Exactly solvable pieces for the spin-1 Heisenberg model on the bond-decorated face-centred cubic lattice

Spins 1 sit on the infinite face-centred cubic lattice with an extra site on every bond. Its 3D cell has seven sites (A, B1 to B6), and B1(0,−1,−1) is B1 shifted by (0,−1,−1) cells. Each cell's twelve bonds are equivalent, with J = 1: A–B1, A–B1(0,−1,−1), A–B2, A–B2(0,−1,0), A–B3, A–B3(−1,0,−1), A–B4, A–B4(−1,1,0), A–B5, A–B5(0,0,1), A–B6, A–B6(1,0,0).
H = Σ J Sᵢ·Sⱼ counts each bond once, with ħ = 1. Bound the ground-state energy per site, e.

Decimal bounds are rounded outwards (lower ones down, upper ones up). Gaps and percentages come from the printed numbers.

Let c be the mean of ⟨S·S⟩ over the bonds. There are 12/7 bonds per site, so e = (12/7)c. An operator inequality on a small piece, averaged over its symmetry copies, constrains c in any state. Minimizing e under such constraints gives a lower bound. A piece's sites are numbered as listed, and a sum of spins shares its letter with its quantum number.

Single bonds allow −2 ≤ c ≤ 1, so e ≥ −24/7, with the optimum c = −2.

Stars.
(a) On the twelve-arm star {A, B1, B2, B3, B4, B5, B6, B2(0,−1,0), B5(0,0,1), B6(1,0,0), B1(0,−1,−1), B3(−1,0,−1), B4(−1,1,0)}, K = S₂+…+S₁₃ and T = S₁+K give S₁·K = (1/2)T(T+1) − (1/2)K(K+1) − 1, with minimum −13 at (K, T) = (12, 11) (next −12 at (11, 10), then −11 at (10, 9)). Its twelve bonds give 12c ≥ −13, which the last optimum's −24 violates.
By (a), e = (1/7)(12c) ≥ −13/7, now at c = −13/12.

Trial states give upper bounds.
Put B1, B2, B3, B4, B5 and B6 down and A up in every cell. Then 12 of 12 bonds are antiparallel, so c = −1 and e ≤ −12/7 < −1.7142.
On each antiparallel bond, with i up and j down, now apply exp(−2iθ SˣᵢSʸⱼ), and write s = sin θ, u = cos θ. These gates commute, and a partner of spin S shortens a site's mean spin by u^(2S). Summing 2S over a site's partners gives m = 24 (A) and 4 (B1, B2, B3, B4, B5, B6). With g = uᵐ⁻¹, a gated bond's ⟨S·S⟩ is multiplied by gᵢgⱼ + s(gᵢ + gⱼ):
  c = −u²⁶ − su³ − su²³
At s = 0.07, c ≈ −1.07378 and e ≤ −1.8407.

Each row keeps the pieces above it, except in the last column. Gaps run from the exact fractions above to the −1.8407 of the gated state, relative to its magnitude.
pieces added | inequalities kept for these pieces (the strongest for each left side) | e ≥ | gap | e ≥ from these and single bonds
single bonds | 2 | −3.4286 | 86% | −3.4286
stars | 1 | −1.8572 | 0.89% | −1.8572

So −1.8572 ≤ e ≤ −1.8407.